When does a star of 30 + 30 + 2 relativistic bosons with masses 1, 2 and 4 collapse?

In the 3D continuum, H = Σ √(pᵢ² + mᵢ²) − GΣ mᵢmⱼ/rᵢⱼ, with ħ = c = 1. The bosons are 30 of mass 1 (A), 30 of mass 2 (B) and 2 of mass 4 (C). Bound G*, the coupling beyond which H has no lower bound.

Final and intermediate bounds are rounded outwards (lower ones down, upper ones up), with each t rounded up. Gaps come from the printed bounds.

1. Sharing out the pairs. By Kato's inequality, √(p² + m²) ≥ |p| ≥ 2/(πr) about any point. Split each pair's attraction between its two ends, and call a particle's total its load. Then H ≥ 0 if G times every load is at most 2/π. In units of G, the strengths total 435 for AA, 1740 for BB, 16 for CC, 1800 for AB, 240 for AC and 480 for BC.
Split evenly, each A carries (435 + 0.5·1800 + 0.5·240)/30 = 48.5, B carries (1740 + 0.5·1800 + 0.5·480)/30 = 96 and C carries (16 + 0.5·240 + 0.5·480)/2 = 188. So G* ≥ 2/(π·188) ≥ 0.00338.
If A takes 0.89 of AB, A takes all of AC and B takes 0.72 of BC, each A carries (435 + 0.89·1800 + 240)/30 = 75.9, B carries (1740 + 0.11·1800 + 0.72·480)/30 = 76.12 and C carries (16 + 0.28·480)/2 = 75.2. So G* ≥ 2/(π·76.12) ≥ 0.00836.

2. A collapsing state. √(p² + m²) ≤ |p| + m, and e^(−ar) has ⟨|p|⟩ = 8a/(3π). Clouds from e^(−ar) and e^(−br) have ⟨1/r₁₂⟩ = ab(a² + 3ab + b²)/(a + b)³, which is 5a/8 at a = b. Put A in e^(−λr), B in e^(−2λr) and C in e^(−3λr). The kinetic energy is at most the rest mass plus 768λ/(3π). The attraction is Gλ times 435·5·1/8 + 1740·5·2/8 + 16·5·3/8 + 1800·2·(1² + 3·2 + 2²)/3³ + 240·3·(1² + 3·3 + 3²)/4³ + 480·2·3·(2² + 3·2·3 + 3²)/5³ ≥ 4871.5. If that wins, ⟨H⟩ → −∞ as λ grows, so G* ≤ 768/(3π·4871.5) ≤ 0.01673.

Result: 0.00836 ≤ G* ≤ 0.01673. Relative to the upper bound, 0.01673, the gaps are 79.8% (even split) and 50.0% (tuned split).

Below collapse, use √(p² + m²) ≥ t|p| + m√(1 − t²) with t ≥ πG·load/2, so that t|p| cancels each load. From above, ⟨√(p² + m²)⟩ ≤ √(⟨p²⟩ + m²). At G = 0.006, t = 0.716, 0.718, 0.709 puts the lowest energy above 30·√(1 − 0.716²) + 60·√(1 − 0.718²) + 8·√(1 − 0.709²) ≥ 68.34. Step 2's state at λ = 0.32 puts it below 30·√(0.32² + 1²) + 30·√(0.64² + 2²) + 2·√(0.96² + 4²) − 0.006·0.32·4871.5 ≤ 93.37, against the rest mass 98.

Second case. The bosons are 30 of mass 1 (A), 30 of mass 3 (B) and 2 of mass 6 (C).

1. Sharing out the pairs. In units of G, the strengths total 435 for AA, 3915 for BB, 36 for CC, 2700 for AB, 360 for AC and 1080 for BC.
Split evenly, each A carries (435 + 0.5·2700 + 0.5·360)/30 = 65.5, B carries (3915 + 0.5·2700 + 0.5·1080)/30 = 193.5 and C carries (36 + 0.5·360 + 0.5·1080)/2 = 378. So G* ≥ 2/(π·378) ≥ 0.001684.
If A takes all of AB, A takes all of AC and B takes 0.74 of BC, each A carries (435 + 2700 + 360)/30 = 116.5, B carries (3915 + 0.74·1080)/30 ≤ 157.2 and C carries (36 + 0.26·1080)/2 = 158.4. So G* ≥ 2/(π·158.4) ≥ 0.004019.

2. A collapsing state. Put A in e^(−λr), B in e^(−5λr) and C in e^(−8λr). The kinetic energy is at most the rest mass plus 1568λ/(3π). The attraction is Gλ times 435·5·1/8 + 3915·5·5/8 + 36·5·8/8 + 2700·5·(1² + 3·5 + 5²)/6³ + 360·8·(1² + 3·8 + 8²)/9³ + 1080·5·8·(5² + 3·5·8 + 8²)/13³ ≥ 19709. If that wins, ⟨H⟩ → −∞ as λ grows, so G* ≤ 1568/(3π·19709) ≤ 0.008442.

Result: 0.004019 ≤ G* ≤ 0.008442. Relative to the upper bound, 0.008442, the gaps are 80.1% (even split) and 52.4% (tuned split).

At G = 0.003, t = 0.549, 0.741, 0.747 puts the lowest energy above 30·√(1 − 0.549²) + 90·√(1 − 0.741²) + 12·√(1 − 0.747²) ≥ 93.48. Step 2's state at λ = 0.21 puts it below 30·√(0.21² + 1²) + 30·√(1.05² + 3²) + 2·√(1.68² + 6²) − 0.003·0.21·19709 ≤ 126.06, against the rest mass 132.

Third case. The bosons are 30 of mass 3 (A), 30 of mass 4 (B) and 2 of mass 6 (C).

1. Sharing out the pairs. In units of G, the strengths total 3915 for AA, 6960 for BB, 36 for CC, 10800 for AB, 1080 for AC and 1440 for BC.
Split evenly, each A carries (3915 + 0.5·10800 + 0.5·1080)/30 = 328.5, B carries (6960 + 0.5·10800 + 0.5·1440)/30 = 436 and C carries (36 + 0.5·1080 + 0.5·1440)/2 = 648. So G* ≥ 2/(π·648) ≥ 0.000982.
If A takes 0.62 of AB, A takes all of AC and B takes 0.48 of BC, each A carries (3915 + 0.62·10800 + 1080)/30 = 389.7, B carries (6960 + 0.38·10800 + 0.48·1440)/30 ≤ 391.9 and C carries (36 + 0.52·1440)/2 = 392.4. So G* ≥ 2/(π·392.4) ≥ 0.001622.

2. A collapsing state. Put A in e^(−3λr), B in e^(−4λr) and C in e^(−5λr). The kinetic energy is at most the rest mass plus 1760λ/(3π). The attraction is Gλ times 3915·5·3/8 + 6960·5·4/8 + 36·5·5/8 + 10800·3·4·(3² + 3·3·4 + 4²)/7³ + 1080·3·5·(3² + 3·3·5 + 5²)/8³ + 1440·4·5·(4² + 3·4·5 + 5²)/9³ ≥ 54391. If that wins, ⟨H⟩ → −∞ as λ grows, so G* ≤ 1760/(3π·54391) ≤ 0.003434.

Result: 0.001622 ≤ G* ≤ 0.003434. Relative to the upper bound, 0.003434, the gaps are 71.4% (even split) and 52.8% (tuned split).

At G = 0.001, t = 0.613, 0.616, 0.617 puts the lowest energy above 90·√(1 − 0.613²) + 120·√(1 − 0.616²) + 12·√(1 − 0.617²) ≥ 175.08. Step 2's state at λ = 0.26 puts it below 30·√(0.78² + 3²) + 30·√(1.04² + 4²) + 2·√(1.3² + 6²) − 0.001·0.26·54391 ≤ 215.12, against the rest mass 222.